From DQG towards DQG+T1+T2, one inequality at a time: the H₆²⁺ ladder at 0.8 Å, (4e, 6o)

The 6 protons form a 2 × 3 square grid, numbered row by row, with the spacing 0.8 Å. H is the Coulomb Hamiltonian of 4 electrons in the 6 natural orbitals of a ¹Ag CASSCF/6-31G solution. This finite model is defined by its integrals in double precision, and its lower bounds say nothing about the continuum.

Orbitals (D2h labels; main atomic weights):
1 (ag): σ; H2/H5 1s 56%, H1/H3/H4/H6 1s 36%
2 (b₂u): σ
3 (b₁u): mixed; H1/H3/H4/H6 1s 52%, H2/H5 1s 40%
4 (b₃g): σ*
5 (ag): mixed; H1/H3/H4/H6 1s 53%, H2/H5 1s 43%
6 (b₁u): σ*; H2/H5 1s 53%, H1/H3/H4/H6 1s 45%

The determinant Φ with occupations |220000⟩ lies at −1.8342 hartree. E is H's lowest singlet eigenvalue, in millihartree (mEh) from there, and −E will be called the correlation energy. Starting from the DQG lower bound, how much does each short violated inequality of type T1 or T2 buy?

Energy bounds are rounded outwards (lower ones down, upper ones up). The gaps and percentages that follow come from the printed numbers.

⟨H⟩ is linear in the one- and two-electron density matrices (the moments), so its minimum under conditions that every state obeys is a lower bound, here certified in interval arithmetic. The minimizing moments are called the optimum. With annihilators a, occupations n = a†a and their total N, ⟨B†B⟩ ≥ 0 for any linear combination B of monomials aa (D), a†a† (Q) or a†a (G). For aaa (T1) or a†aa (T2), the three-electron terms cancel in ⟨B†B + BB†⟩ ≥ 0. The moments are spin-invariant, and obey the sum rules ⟨X(N − 4)⟩ = ⟨XS_z⟩ = 0 for X = 1 or a†a.

Full CI (33 ¹Ag functions) gives a state Ψ with the leading weights |220000⟩ 0.960, |111100⟩ 0.011, |200020⟩ 0.0079, |202000⟩ 0.0073, |022000⟩ 0.0060, |200200⟩ 0.0038 and occupations 1.971, 1.948, 0.040, 0.020, 0.018, 0.003. Ψ proves E ≤ −70.9885 and is numerically exact, so a lower bound's gap to that is its own slack. DQG gives E ≥ −75.31, a gap of 6.1% of the correlation energy, and DQG+T1+T2 gives E ≥ −71.0377 (0.069%, in 0.3 s). Each step below finds a few monomials that expose a violation in the last optimum, imposes the condition on all their combinations (a small block of its matrix), and minimizes again. Progress is given as a share of the way from DQG to DQG+T1+T2. Moments are uncertified, and those of the DQG optimum include the occupations 1.967, 1.943, 0.043, 0.021, 0.022, 0.004.

Step 1. The optimum violates T2 on orbitals 1, 2 [σ] and 5 [mixed]. Take B₁ = a†₂↓a₅↑a₂↑ and B₂ = a†₅↓a₅↑a₁↑ (braces are anticommutators).
rounded mean of | Ψ | DQG
{B₁†, B₁} = n₂↑(1−n₂↓)n₅↑ + (1−n₂↑)n₂↓(1−n₅↑) = n₂↓ − n₂↑n₂↓ + n₂↑n₅↑ − n₂↓n₅↑ | 0.0056 | 0.0059
{B₂†, B₂} = n₁↑n₅↑(1−n₅↓) + (1−n₁↑)(1−n₅↑)n₅↓ | 0.0000 | 0.0003
{B₁†, B₂} = −[n₅↑ + (1−n₅↑)]a†₂↑a†₅↓a₂↓a₁↑ = −a†₂↑a†₅↓a₂↓a₁↑ | −0.0001 | −0.0029
For B = B₁ + 2B₂, the last column gives ⟨B†B + BB†⟩ = 0.0059 + 4×0.0003 − 4×0.0029 = −0.0045, against 0.0052 in Ψ. Then E ≥ −75.03, up by 0.28, and 6.6% of the way.

Step 2. The optimum violates T1 on orbitals 1, 2 [σ], 3 [mixed], 4 [σ*] and 5 [mixed]. Take B₁ = a₅↑a₄↑a₃↓, B₂ = a₅↑a₄↓a₃↑ and B₃ = a₅↑a₂↑a₁↓.
rounded mean of | Ψ | after step 1
{B₁†, B₁} = n₃↓n₄↑n₅↑ + (1−n₃↓)(1−n₄↑)(1−n₅↑) = 1 − n₃↓ − n₄↑ − n₅↑ + n₃↓n₄↑ + n₃↓n₅↑ + n₄↑n₅↑ | 0.9665 | 0.9657
{B₂†, B₂} = n₃↑n₄↓n₅↑ + (1−n₃↑)(1−n₄↓)(1−n₅↑) | 0.9665 | 0.9655
{B₃†, B₃} = n₁↓n₂↑n₅↑ + (1−n₁↓)(1−n₂↑)(1−n₅↑) | 0.0054 | 0.0039
{B₁†, B₂} = [n₅↑ + (1−n₅↑)]a†₃↓a†₄↑a₄↓a₃↑ = a†₃↓a†₄↑a₄↓a₃↑ | −0.0049 | −0.0053
{B₁†, B₃} = [n₅↑ + (1−n₅↑)]a†₃↓a†₄↑a₂↑a₁↓ = a†₃↓a†₄↑a₂↑a₁↓ | 0.0574 | 0.0604
{B₂†, B₃} = [n₅↑ + (1−n₅↑)]a†₃↑a†₄↓a₂↑a₁↓ = a†₃↑a†₄↓a₂↑a₁↓ | −0.0418 | −0.0424
For B = B₁ − B₂ − 15B₃, the last column gives ⟨B†B + BB†⟩ = 0.9657 + 0.9655 + 225×0.0039 + 2×0.0053 − 30×0.0604 − 30×0.0424 = −0.2647, against 0.1818 in Ψ. Then E ≥ −74.52, up by 0.51, and 18% of the way.

Step 3. The optimum violates T1 on orbitals 1, 2 [σ], 3 [mixed], 4 [σ*] and 5 [mixed]. Take B₁ = a₅↓a₅↑a₁↑, B₂ = a₄↓a₃↑a₂↑ and B₃ = a₃↓a₃↑a₁↑, with {B₁†, B₂} = 0.
rounded mean of | Ψ | after step 2
{B₁†, B₁} = n₁↑n₅↑n₅↓ + (1−n₁↑)(1−n₅↑)(1−n₅↓) = 1 − n₁↑ − n₅↑ − n₅↓ + n₁↑n₅↑ + n₁↑n₅↓ + n₅↑n₅↓ | 0.0214 | 0.0202
{B₂†, B₂} = n₂↑n₃↑n₄↓ + (1−n₂↑)(1−n₃↑)(1−n₄↓) | 0.0152 | 0.0160
{B₃†, B₃} = n₁↑n₃↑n₃↓ + (1−n₁↑)(1−n₃↑)(1−n₃↓) | 0.0092 | 0.0069
{B₁†, B₃} = [n₁↑ + (1−n₁↑)]a†₅↑a†₅↓a₃↓a₃↑ = a†₅↑a†₅↓a₃↓a₃↑ | 0.0100 | 0.0107
{B₂†, B₃} = [n₃↑ + (1−n₃↑)]a†₂↑a†₄↓a₃↓a₁↑ = a†₂↑a†₄↓a₃↓a₁↑ | 0.0061 | 0.0066
For B = B₁ + B₂ − 2B₃, the last column gives ⟨B†B + BB†⟩ = 0.0202 + 0.0160 + 4×0.0069 − 4×0.0107 − 4×0.0066 = −0.0054, against 0.0090 in Ψ. Then E ≥ −74.47, up by 0.05, and 20% of the way.

Step 4. The optimum violates T2 on orbitals 1, 2 [σ], 3 [mixed] and 4 [σ*]. Take B₁ = a†₃↓a₄↑a₁↑ and B₂ = a†₁↓a₂↑a₁↑.
rounded mean of | Ψ | after step 3
{B₁†, B₁} = n₁↑(1−n₃↓)n₄↑ + (1−n₁↑)n₃↓(1−n₄↑) = n₃↓ − n₁↑n₃↓ + n₁↑n₄↑ − n₃↓n₄↑ | 0.0104 | 0.0114
{B₂†, B₂} = n₁↑(1−n₁↓)n₂↑ + (1−n₁↑)n₁↓(1−n₂↑) | 0.0007 | 0.0002
{B₁†, B₂} = [n₁↑ + (1−n₁↑)]a†₁↓a†₄↑a₃↓a₂↑ = a†₁↓a†₄↑a₃↓a₂↑ | 0.0024 | 0.0029
In the last column the cross term's size exceeds the Cauchy–Schwarz limit √(0.0114×0.0002) = 0.0015. For B = B₁ − 3B₂, ⟨B†B + BB†⟩ = 0.0114 + 9×0.0002 − 6×0.0029 = −0.0042, against 0.0023 in Ψ. Then E ≥ −74.40, up by 0.07, and 21% of the way.

Step 5. The optimum violates T2 on orbitals 1 [σ] and 5 [mixed]. For B = a†₅↓a₅↑a₁↓, {B†, B} = n₁↓n₅↑(1−n₅↓) + (1−n₁↓)(1−n₅↑)n₅↓ = n₅↓ + n₁↓n₅↑ − n₁↓n₅↓ − n₅↑n₅↓ has the mean 0.0001 in Ψ, but −0.0003 in that optimum. Then E ≥ −74.35, up by 0.05, and 22% of the way.

Step 6. The optimum violates T2 on orbitals 1, 2 [σ] and 5 [mixed]. Take B₁ = a†₂↓a₅↑a₁↑, B₂ = a†₁↓a₅↑a₂↑ and B₃ = a†₅↓a₅↑a₂↑.
rounded mean of | Ψ | after step 5
{B₁†, B₁} = n₁↑(1−n₂↓)n₅↑ + (1−n₁↑)n₂↓(1−n₅↑) = n₂↓ − n₁↑n₂↓ + n₁↑n₅↑ − n₂↓n₅↑ | 0.01605 | 0.01565
{B₂†, B₂} = (1−n₁↓)n₂↑n₅↑ + n₁↓(1−n₂↑)(1−n₅↑) | 0.01320 | 0.01282
{B₃†, B₃} = n₂↑n₅↑(1−n₅↓) + (1−n₂↑)(1−n₅↑)n₅↓ | 0.00005 | 0.00010
{B₁†, B₂} = −[n₅↑ + (1−n₅↑)]a†₁↑a†₁↓a₂↓a₂↑ = −a†₁↑a†₁↓a₂↓a₂↑ | −0.00976 | −0.00945
{B₁†, B₃} = −[n₅↑ + (1−n₅↑)]a†₁↑a†₅↓a₂↓a₂↑ = −a†₁↑a†₅↓a₂↓a₂↑ | −0.00010 | −0.00060
{B₂†, B₃} = −[n₂↑n₅↑ − (1−n₂↑)(1−n₅↑)]a†₅↓a₁↓ = (1 − n₂↑ − n₅↑)a†₅↓a₁↓ | −0.00042 | −0.00179
For B = B₁ + B₂ + 3B₃, the last column gives ⟨B†B + BB†⟩ = 0.01565 + 0.01282 + 9×0.00010 − 2×0.00945 − 6×0.00060 − 6×0.00179 = −0.00387, against 0.00706 in Ψ. Then E ≥ −74.24, up by 0.11, and 25% of the way.

Step 7. The optimum violates T1 on orbitals 1, 2 [σ], 3 [mixed], 4 [σ*] and 5 [mixed]. Take B₁ = a₅↑a₄↓a₃↑, B₂ = a₅↑a₄↑a₃↓, B₃ = a₅↑a₂↓a₁↑ and B₄ = a₅↑a₂↑a₁↓.
rounded mean of | Ψ | after step 6
{B₁†, B₁} = n₃↑n₄↓n₅↑ + (1−n₃↑)(1−n₄↓)(1−n₅↑) = 1 − n₃↑ − n₄↓ − n₅↑ + n₃↑n₄↓ + n₃↑n₅↑ + n₄↓n₅↑ | 0.9665 | 0.9651
{B₂†, B₂} = n₃↓n₄↑n₅↑ + (1−n₃↓)(1−n₄↑)(1−n₅↑) | 0.9665 | 0.9650
{B₃†, B₃} = n₁↑n₂↓n₅↑ + (1−n₁↑)(1−n₂↓)(1−n₅↑) | 0.0054 | 0.0054
{B₄†, B₄} = n₁↓n₂↑n₅↑ + (1−n₁↓)(1−n₂↑)(1−n₅↑) | 0.0054 | 0.0053
{B₁†, B₂} = [n₅↑ + (1−n₅↑)]a†₃↑a†₄↓a₄↑a₃↓ = a†₃↑a†₄↓a₄↑a₃↓ | −0.0049 | −0.0045
{B₁†, B₃} = [n₅↑ + (1−n₅↑)]a†₃↑a†₄↓a₂↓a₁↑ = a†₃↑a†₄↓a₂↓a₁↑ | 0.0574 | 0.0591
{B₁†, B₄} = [n₅↑ + (1−n₅↑)]a†₃↑a†₄↓a₂↑a₁↓ = a†₃↑a†₄↓a₂↑a₁↓ | −0.0418 | −0.0408
{B₂†, B₃} = [n₅↑ + (1−n₅↑)]a†₃↓a†₄↑a₂↓a₁↑ = a†₃↓a†₄↑a₂↓a₁↑ | −0.0418 | −0.0408
{B₂†, B₄} = [n₅↑ + (1−n₅↑)]a†₃↓a†₄↑a₂↑a₁↓ = a†₃↓a†₄↑a₂↑a₁↓ | 0.0574 | 0.0591
{B₃†, B₄} = [n₅↑ + (1−n₅↑)]a†₁↑a†₂↓a₂↑a₁↓ = a†₁↑a†₂↓a₂↑a₁↓ | −0.0049 | −0.0038
For B = B₁ − B₂ − 8B₃ + 8B₄, the last column gives ⟨B†B + BB†⟩ = 0.9651 + 0.9650 + 64×0.0054 + 64×0.0053 + 2×0.0045 − 16×0.0591 − 16×0.0408 − 16×0.0408 − 16×0.0591 + 128×0.0038 = −0.0865, against 0.0868 in Ψ. Then E ≥ −73.99, up by 0.25, and 31% of the way.

Step 8. The optimum violates T2 on orbitals 3, 5 [mixed]. For B = a†₅↓a₅↑a₃↑, {B†, B} = n₃↑n₅↑(1−n₅↓) + (1−n₃↑)(1−n₅↑)n₅↓ = n₅↓ + n₃↑n₅↑ − n₃↑n₅↓ − n₅↑n₅↓ has the mean 0.00006 in Ψ, but −0.00019 in that optimum. Then E ≥ −73.98, up by 0.01, and 31% of the way.

Some later steps, taken in the same way:
step | type | the block's lowest eigenvalue | E ≥ | of the way | gap over −E
10 | T2 | −0.00037 | −73.80 | 35% | 4.0%
15 | T2 | −0.00012 | −73.61 | 40% | 3.7%
20 | T2 | −0.00015 | −73.19 | 50% | 3.1%
30 | T2 | −0.000040 | −73.00 | 54% | 2.8%
36 | T2 | −0.000007 | −72.99 | 54% | 2.8%

At step 10, withdrawing the block of step 1, 2, 3, 4, 5, 6, 7 or 8 would cost 0.06, under 0.01, 0.08, 0.05, under 0.01, 0.33, 0.20 or 0.05 mEh. After step 36 the search finds nothing more to add. After step 36, the whole matrices still have an eigenvalue of −0.0012 in T1 and −0.0021 in T2.